The lowest σ level of BH⁵⁺ at R = 0.62, by local energies

In atomic units and in the 3D continuum, one electron has h = −∇²/2 − 5/r₁ − 1/r₂, with the two centres fixed 0.62 apart. Bound its lowest energy E.

Final and intermediate bounds are rounded outwards (lower ones down, upper ones up), with their coefficients and those of P rounded in the safe direction. Gaps come from the printed bounds.

1. The united atom. Giving the centres 5/6 and 1/6 of the kinetic energy makes h an average of two atoms of charge 6: E ≥ −6²/2 = −18.

2. Separation. Put ξ = (r₁ + r₂)/0.62, η = (r₂ − r₁)/0.62, x = (1 − η)/2 and ψ = (ξ + c)^σ·e^(βη − pξ)P(x), with σ = 3.72/(2p) − 1. Then hψ/ψ + 2p²/0.62² = (GP/P − f)/(2r₁r₂), where y = 1/(ξ + c),
f = σ[2pc + σ + 1 − 2(p(c² − 1) + cσ)y + (σ − 1)(c² − 1)y²] and GP = x(1 − x)(4(p² − β²)P + 4βP′ − P″) + (1 − 2x)((2β − 2.48)P − P′).
By Barta's inequality, P > 0 and GP ≥ P·max f prove that h is at least −2p²/R², with R the distance between the centres. P comes from the power series, and a polynomial is nonnegative on [0, 1] if its coefficients' running sums are.
At p = 1.668, σ = 3.72/3.336 − 1 ≈ 0.11511, and c = 0.97 gives f ≤ 0.5009 − 0.0030y + 0.0061y² ≤ 0.5010 for 0 < y ≤ 1/1.97.
With β = 1.1, P = 1 − 0.79x + 0.6x² has GP − 0.5010P = 0.009 + 0.009886x + 0.18787616x² + 3.79756544x³ − 3.7733376x⁴, with running sums 0.009, 0.018886, 0.20676216, 4.0043276, 0.23099.
So E ≥ −2·1.668²/0.62² ≥ −14.4757.
At p = 1.65, σ = 3.72/3.3 − 1 ≈ 0.12727, and c = 0.967 gives f ≤ 0.5497 − 0.0040y + 0.0073y² ≤ 0.5497 for 0 < y ≤ 1/1.967.
With β = 1.1, P = 1 − 0.83x + 0.496x² − 0.106x³ + 0.084x⁴ has GP − 0.5497P = 0.0003 + 0.002651x − 0.0010312x² + 0.0080082x³ + 0.7864452x⁴ − 0.28186x⁵ − 0.5082x⁶, with running sums 0.0003, 0.002951, 0.0019198, 0.009928, 0.7963732, 0.5145132, 0.0063132.
So E ≥ −2·1.65²/0.62² ≥ −14.1650.
At p = 1.6487, σ = 3.72/3.2974 − 1 ≈ 0.12816, and c = 0.966 gives f ≤ 0.55282 − 0.00348y + 0.00747y² ≤ 0.55299 for 0 < y ≤ 1/1.966.
With β = 1.1, P = 1 − 0.833x + 0.4888x² − 0.1147x³ + 0.0719x⁴ + 0.0181x⁵ has GP − 0.55299P = 0.00001 + 0.00032743x − 0.00011362308x² + 0.001208800368x³ + 0.00003299934x⁴ + 0.826676086416x⁵ − 0.712631155688x⁶ − 0.109194526356x⁷, with running sums 0.00001, 0.00033743, 0.00022380692, 0.001432607288, 0.001465606628, 0.828141693044, 0.115510537356, 0.006316011.
So E ≥ −2·1.6487²/0.62² ≥ −14.1427.

3. A trial state. Take e^(−1.6ξ)Y with Y = 1 + 1.4η + 1.3η² + 0.6η³. The volume element is (ξ² − η²)dξ dη. So for charges Z₁ and Z₂ and a decay rate w in ξ, ⟨h⟩ = 2⟨w²(ξ² − 1) + (1 − η²)Y′²/Y² − R(Z₁ + Z₂)ξ − R(Z₁ − Z₂)η⟩/(R²⟨ξ² − η²⟩), with separate averages over ξ and η. The weight e^(−3.2ξ) on ξ > 1 gives ⟨ξ⟩ = 21/16 and ⟨ξ²⟩ = 233/128. Also
Y² = 1 + 2.8η + 4.56η² + 4.84η³ + 3.37η⁴ + 1.56η⁵ + 0.36η⁶ and (1 − η²)Y′² = 1.96 + 7.28η + 9.84η² + 2.08η³ − 8.56η⁴ − 9.36η⁵ − 3.24η⁶.
The weight Y² has mean 11359/3500 on |η| < 1, and gives ⟨η⟩ = 22304/34077, ⟨η²⟩ = 18551/34077 and ⟨(1 − η²)Y′²/Y²⟩ = 10728/11359. So
⟨h⟩ ≈ 2(1.6²·0.820313 + 0.9444493 − 3.72·1.3125 − 2.48·0.6545177)/(0.62²(1.820313 − 0.5443848)), and ⟨h⟩ ≤ −14.1141.

Result: −14.1427 ≤ E ≤ −14.1141. Relative to the trial state's total binding, 14.1141, the gaps are 27.5% (united atom), 2.6% (P of degree 2), 0.36% (P of degree 4) and 0.20% (P of degree 5). Numerical separation gives −14.1252 (uncertified), 0.0175 above the lower bound and 0.0111 below the upper. At p = 1.6487, the best functions of ξ and η would have max f ≈ 0.552768 and min GP/P ≈ 0.557039 (uncertified), where the proof has 0.55299 for both.
With the centres' own energy 5/0.62, the total lies between −6.0782 and −6.0495, at least 6.4218 above the separated limit −25/2.

Second case. One electron has h = −∇²/2 − 5/r₁ − 1/r₂, with the two centres fixed 0.93 apart.

1. The united atom. As in the last case.

2. Separation. Put ξ = (r₁ + r₂)/0.93, η = (r₂ − r₁)/0.93, x = (1 − η)/2 and ψ = (ξ + c)^σ·e^(βη − pξ)P(x), with σ = 5.58/(2p) − 1. Then hψ/ψ + 2p²/0.93² = (GP/P − f)/(2r₁r₂), where y = 1/(ξ + c),
f = σ[2pc + σ + 1 − 2(p(c² − 1) + cσ)y + (σ − 1)(c² − 1)y²] and GP = x(1 − x)(4(p² − β²)P + 4βP′ − P″) + (1 − 2x)((2β − 3.72)P − P′).
At p = 2.45, σ = 5.58/4.9 − 1 ≈ 0.13878, and c = 0.97 gives f ≤ 0.818 + 0.003y + 0.008y² ≤ 0.822 for 0 < y ≤ 1/1.97.
With β = 1.8, P = 1 − 0.95x + 0.86x² has GP − 0.822P = 0.008 + 0.0049x + 1.79838x² + 7.8229x³ − 9.503x⁴, with running sums 0.008, 0.0129, 1.81128, 9.63418, 0.13118.
So E ≥ −2·2.45²/0.93² ≥ −13.8803.
At p = 2.427, σ = 5.58/4.854 − 1 ≈ 0.14957, and c = 0.97 gives f ≤ 0.8762 − 0.0004y + 0.0076y² ≤ 0.8780 for 0 < y ≤ 1/1.97.
With β = 1.8, P = 1 − 0.998x + 0.663x² − 0.153x³ + 0.202x⁴ has GP − 0.8780P = 0.00372x + 0.005176632x² + 0.000599876x³ + 4.273410144x⁴ − 2.00565282x⁵ − 2.141465832x⁶, with running sums 0, 0.00372, 0.008896632, 0.009496508, 4.282906652, 2.277253832, 0.135788.
So E ≥ −2·2.427²/0.93² ≥ −13.6209.
At p = 2.425, σ = 5.58/4.85 − 1 ≈ 0.15052, and c = 0.97 gives f ≤ 0.8813 − 0.0008y + 0.0076y² ≤ 0.8829 for 0 < y ≤ 1/1.97.
With β = 1.9, P = 1 − 0.803x + 0.464x² − 0.076x³ + 0.112x⁴ + 0.096x⁵ has GP − 0.8829P = 0.0001 + 0.0024287x + 0.0037869x² + 0.0047079x³ − 0.0047148x⁴ + 4.7357116x⁵ − 3.80868x⁶ − 0.87192x⁷, with running sums 0.0001, 0.0025287, 0.0063156, 0.0110235, 0.0063087, 4.7420203, 0.9333403, 0.0614203.
So E ≥ −2·2.425²/0.93² ≥ −13.5984.

3. A trial state. Take e^(−2.35ξ)Y with Y = 1 + 2.3η + 4η² + 2.8η³. The weight e^(−4.7ξ) on ξ > 1 gives ⟨ξ⟩ = 57/47 and ⟨ξ²⟩ = 3349/2209. Also
Y² = 1 + 4.6η + 13.29η² + 24η³ + 28.88η⁴ + 22.4η⁵ + 7.84η⁶ and (1 − η²)Y′² = 5.29 + 36.8η + 97.35η² + 97.6η³ − 32.08η⁴ − 134.4η⁵ − 70.56η⁶.
The weight Y² has mean 12.326 on |η| < 1, and gives ⟨η⟩ = 14300/18489, ⟨η²⟩ ≈ 0.6480739 and ⟨(1 − η²)Y′²/Y²⟩ = 10622/6163. So
⟨h⟩ ≈ 2(2.35²·0.516071 + 1.723511 − 5.58·1.212766 − 3.72·0.7734329)/(0.93²(1.516071 − 0.6480739)), and ⟨h⟩ ≤ −13.5092.

Result: −13.5984 ≤ E ≤ −13.5092. Relative to the trial state's total binding, 13.5092, the gaps are 33.2% (united atom), 2.7% (P of degree 2), 0.83% (P of degree 4) and 0.66% (P of degree 5). Numerical separation gives −13.5806 (uncertified). At p = 2.425, the best functions of ξ and η would have max f ≈ 0.88252 and min GP/P ≈ 0.88912 (uncertified), where the proof has 0.8829 for both.
With the centres' own energy 5/0.93, the total lies between −8.2221 and −8.1328, at least 4.2779 above the separated limit −25/2.

Third case. One electron has h = −∇²/2 − 5/r₁ − 1/r₂, with the two centres fixed 1.3 apart.

1. The united atom. As in the last case.

2. Separation. Put ξ = (r₁ + r₂)/1.3, η = (r₂ − r₁)/1.3, x = (1 − η)/2 and ψ = (ξ + c)^σ·e^(βη − pξ)P(x), with σ = 7.8/(2p) − 1. Then hψ/ψ + 2p²/1.3² = (GP/P − f)/(2r₁r₂), where y = 1/(ξ + c),
f = σ[2pc + σ + 1 − 2(p(c² − 1) + cσ)y + (σ − 1)(c² − 1)y²] and GP = x(1 − x)(4(p² − β²)P + 4βP′ − P″) + (1 − 2x)((2β − 5.2)P − P′).
At p = 3.44, σ = 7.8/6.88 − 1 ≈ 0.13372, and c = 0.98 gives f ≤ 1.054 + 0.002y + 0.005y² ≤ 1.057 for 0 < y ≤ 1/1.98.
With β = 2.7, P = 1 − 0.9x + 1.7x² has GP − 1.057P = 0.043 + 0.2257x + 21.01174x² + 9.85344x³ − 30.89648x⁴, with running sums 0.043, 0.2687, 21.28044, 31.13388, 0.2374.
So E ≥ −2·3.44²/1.3² ≥ −14.0043.
At p = 3.38, σ = 7.8/6.76 − 1 ≈ 0.15385, and c = 0.98 gives f ≤ 1.197 − 0.005y + 0.006y² ≤ 1.197 for 0 < y ≤ 1/1.98.
With β = 2.8, P = 1 − 0.8x + 0.9x² + 0.9x³ has GP − 1.197P = 0.003 + 0.0152x + 0.53502x² + 43.81662x³ − 30.96x⁴ − 12.90384x⁵, with running sums 0.003, 0.0182, 0.55322, 44.36984, 13.40984, 0.506.
So E ≥ −2·3.38²/1.3² = −13.52.
At p = 3.353, σ = 7.8/6.706 − 1 ≈ 0.16314, and c = 0.977 gives f ≤ 1.2586 − 0.0022y + 0.0063y² ≤ 1.2591 for 0 < y ≤ 1/1.977.
With β = 2.8, P = 1 − 0.86x + 0.549x² + 0.014x³ + 0.441x⁴ has GP − 1.2591P = 0.0009 + 0.001262x − 0.00145686x² + 0.010676924x³ + 20.43475364x⁴ − 14.297943828x⁵ − 6.002202276x⁶, with running sums 0.0009, 0.002162, 0.00070514, 0.011382064, 20.446135704, 6.148191876, 0.1459896.
So E ≥ −2·3.353²/1.3² ≥ −13.3049.
At p = 3.351, σ = 7.8/6.702 − 1 ≈ 0.16383, and c = 0.977 gives f ≤ 1.2635 − 0.0025y + 0.0063y² ≤ 1.2639 for 0 < y ≤ 1/1.977.
With β = 3, P = 1 − 0.464x + 0.259x² + 0.1x³ + 0.286x⁴ + 0.565x⁵ has GP − 1.2639P = 0.0001 + 0.0000536x + 0.006048844x² − 0.005940708x³ + 0.012552764x⁴ + 38.060822044x⁵ − 32.316211684x⁶ − 5.03799426x⁷, with running sums 0.0001, 0.0001536, 0.006202444, 0.000261736, 0.0128145, 38.073636544, 5.75742486, 0.7194306.
So E ≥ −2·3.351²/1.3² ≥ −13.2890.

3. A trial state. Take e^(−3.3ξ)Y with Y = 1 + 2.2η + 4η² + 9η³ + 6.7η⁴. The weight e^(−6.6ξ) on ξ > 1 gives ⟨ξ⟩ = 38/33 and ⟨ξ²⟩ = 1469/1089. Also
Y² = 1 + 4.4η + 12.84η² + 35.6η³ + 69η⁴ + 101.48η⁵ + 134.6η⁶ + 120.6η⁷ + 44.89η⁸ and (1 − η²)Y′² = 4.84 + 35.2η + 177.96η² + 514.72η³ + 975η⁴ + 897.28η⁵ − 439.56η⁶ − 1447.2η⁷ − 718.24η⁸.
The weight Y² has mean 272767/6300 on |η| < 1, and gives ⟨η⟩ ≈ 0.8426533, ⟨η²⟩ ≈ 0.7343562 and ⟨(1 − η²)Y′²/Y²⟩ ≈ 2.692173. So
⟨h⟩ ≈ 2(3.3²·0.348944 + 2.692173 − 7.8·1.151515 − 5.2·0.8426533)/(1.3²(1.348944 − 0.7343562)), and ⟨h⟩ ≤ −13.2314.

Result: −13.2890 ≤ E ≤ −13.2314. Relative to the trial state's total binding, 13.2314, the gaps are 36.0% (united atom), 5.8% (P of degree 2), 2.2% (P of degree 3), 0.56% (P of degree 4) and 0.44% (P of degree 5). Numerical separation gives −13.2706 (uncertified). At p = 3.351, the best functions of ξ and η would have max f ≈ 1.26362 and min GP/P ≈ 1.27315 (uncertified), where the proof has 1.2639 for both.
With the centres' own energy 5/1.3, the total lies between −9.4429 and −9.3852, at least 3.0571 above the separated limit −25/2.